An off-centre donor in a parabolic wire and a parallel magnetic field

The confinement has ω_x = 0.5 and ω_y = 0.5, and B = 1 lies along z. In effective atomic units and without spin, H = ½(p + A)² + 0.125(x − 1)² + 0.125y² − 1/r, with A = (−½y, ½x, 0). Enclose E, the lowest level with even parity under z → −z, in the 3D continuum.

Bounds, including intermediate ones, are rounded outwards (lower ones down, upper ones up). Gaps and percentages come from the printed numbers.

Expanded, H = H₀ − 1/r with H₀ = ½p² + 0.25ρ² − 0.25x + ½L_z + 0.125, where ρ² = x² + y². Its normal modes have Ω⁴ − 1.5Ω² + 0.0625 = 0, or Ω = 0.2071 and 1.207, and motion along z is free. So its spectrum in the sector starts at E₀ ≈ 0.7071.

By the diamagnetic inequality, 0.41(p + A)² − 1/r ≥ −0.5/0.82. The rest of H is at least 0.2304, so E ≥ −0.3794. Giving 0.195p² to the attraction puts its level n = 1 at −0.5/0.39. Then H₀ − 0.195p² has Ω⁴ − 1.11Ω² + 0.003025 = 0, or Ω = 0.052268 and 1.0523; and a classical minimum of −39/176, so it's at least 0.3306. Together, E ≥ −0.9515. From above, the trial function e^(−λr) with nℓ, m = 1s, 0 has ⟨H⟩ = 0.5λ² − λ + 0.125 + 0.5/λ², and λ = 1.4 gives E ≤ −0.0398.

To prove E ≥ ε, show that H − ε has no negative eigenvalue. For a share t of the kinetic energy, write H − ε = [t(p² + λ²)/2 − 1/r] + W. The bracket is diagonal in the Sturmians, which are Coulomb functions with the common exponent λ and ⟨1/r⟩ = 1. Its entries are tλn − 1, with n = radial nodes + ℓ + 1, so only the first few are negative. If W ≥ 0, then W ≥ WP(PWP)⁻¹PW for any projector P (Aronszajn), and with P on a few Sturmians that leaves a finite matrix. For one function φ, with w = ⟨s, Wφ⟩ on each Sturmian s, the determinant changes sign, so that one negative eigenvalue is lifted, if ⟨φ, Wφ⟩ + Σw²/(tλn − 1) < 0. Sturmians left out of a table have w = 0.

Take t = 0.38, λ = 1.8 and ε = −0.26. Then H₀ − 0.19p² has Ω⁴ − 1.12Ω² + 0.0036 = 0, or Ω = 0.05677644 and 1.056776; and a classical minimum of −19/96, so it's at least 0.35885. That is at least ε + tλ²/2 = 0.3556, so W ≥ 0. For the single Sturmian φ with nℓ, m = 1s, 0, which L_z annihilates,
  Wφ = [1.116/r − 1.235 + 0.25ρ² − 0.25x]φ.
The table has each operator's element between s and φ at λ = 1. By scaling, w is their sum with the weights −1.235/1.8 ≈ −0.68611, 0.25/1.8³ ≈ 0.042867 and −0.25/1.8² ≈ −0.077160, plus 1.116 for s = φ.
s (nℓ, m) | overlap | ρ² | x | w | tλn − 1 | w²/(tλn − 1)
1s, 0 | 1 | 2 | 0 | 0.5156 | −0.316 | −0.8413
2s, 0 | −√2/2 | −3√2 | 0 | 0.3033 | 0.368 | 0.2500
2p, 1 | 0 | 0 | −1 | 0.07716 | 0.368 | 0.01618
2p, −1 | 0 | 0 | 1 | −0.07716 | 0.368 | 0.01618
3s, 0 | 0 | 2√3 | 0 | 0.1485 | 1.052 | 0.02096
3p, 1 | 0 | 0 | 1/2 | −0.03858 | 1.052 | 0.0014
3p, −1 | 0 | 0 | −1/2 | 0.03858 | 1.052 | 0.0014
3d, 0 | 0 | −√6 | 0 | −0.1050 | 1.052 | 0.01048
4s, 0 | 0 | −1 | 0 | −0.04287 | 1.736 | 0.0011
4d, 0 | 0 | 1 | 0 | 0.04287 | 1.736 | 0.0011
The last column and ⟨φ, Wφ⟩ = 0.5156 add up to −0.0069 < 0. That lifts the bracket's only negative entry, so E ≥ −0.26.

Now P takes all Sturmians with n ≤ N. The upper bound is Rayleigh–Ritz's in the same shells, with its own λ, and both are checked in interval arithmetic.
N | functions | λ | t | lower | upper | gap/binding | seconds, given λ
1 | 1 | 1.6 | 0.4 | −0.25 | −0.039 | 0.26 | 0.01
2 | 4 | 2.1 | 0.29 | −0.155 | −0.087 | 0.082 | 0.01
3 | 10 | 2.5 | 0.225 | −0.133 | −0.1098 | 0.028 | 0.02
5 | 35 | 2.5 | 0.22 | −0.1193 | −0.11733 | 0.0024 | 0.02
7 | 84 | 2.5 | 0.22 | −0.11814 | −0.117963 | 2.1e-4 | 0.04
10 | 220 | 2.5 | 0.22 | −0.1180334 | −0.1180272 | 7.5e-6 | 0.2
14 | 560 | 2.5 | 0.22 | −0.11802953 | −0.11802941 | 1.5e-7 | 1
With E₀ ≈ 0.707106781, the binding energy obeys 0.82513619 ≤ E₀ − E ≤ 0.82513632, and relative gaps use its lower end. The earlier lower bounds fall short of the best upper one by 32% (diamagnetic inequality), 101% (shared kinetic energy) and 17% (one-function projection). For a host like InAs (mass 0.023, permittivity 15) the energy unit is 2.78 meV, so this level lies about 2.29 meV below E₀ at 0.553 T.

Perturbation theory from −1/2 adds 0.625 at first order, and −43/48 (ℓ = 0), −9/64 (ℓ = 1) and −5/24 (ℓ = 2) at second order. Its total, −1.12, is below the best lower bound by 121% of the binding energy.

Keeping only the lowest angular momenta, at N = 7 and the same λ, with t searched afresh:
max ℓ | its weight in ψ at N = 14 (uncertified) | lower | upper
0 | 0.9447 | −0.172 | −0.071
1 | 0.0411 | −0.133 | −0.102
2 | 0.0121 | −0.1204 | −0.1150
3 | 0.0016 | −0.11884 | −0.11708
4 | 4.1e-4 | −0.11830 | −0.11773

The best Ritz function's moments (uncertified), with the first trial's in brackets, are ⟨1/r⟩ ≈ 1.24 (1.40), ⟨x²⟩ ≈ 0.540 (0.510), ⟨y²⟩ ≈ 0.441 (0.510), ⟨z²⟩ ≈ 0.717 (0.510), ⟨x⟩ ≈ 0.260 (0) and ⟨L_z⟩ ≈ −0.0361 (0).

Other levels, bounded the same way:
sector | level | lower | upper | level − E ≥ | ≤
odd in z | 1 | 0.4541 | 0.4580 | 0.5721 | 0.5761

The sector's lowest level of H + gx is concave in g, and its slope is the mean ⟨x⟩. So the chords between lower bounds at ±g and E ≤ −0.11802941 enclose that mean.
g | lower at g | lower at −g | mean ≥ | ≤
0.07 | −0.10270147 | −0.13932890 | 0.218 | 0.305
0.007 | −0.11624159 | −0.11987686 | 0.2554 | 0.2640
0.0008 | −0.11782220 | −0.11823763 | 0.2590 | 0.2603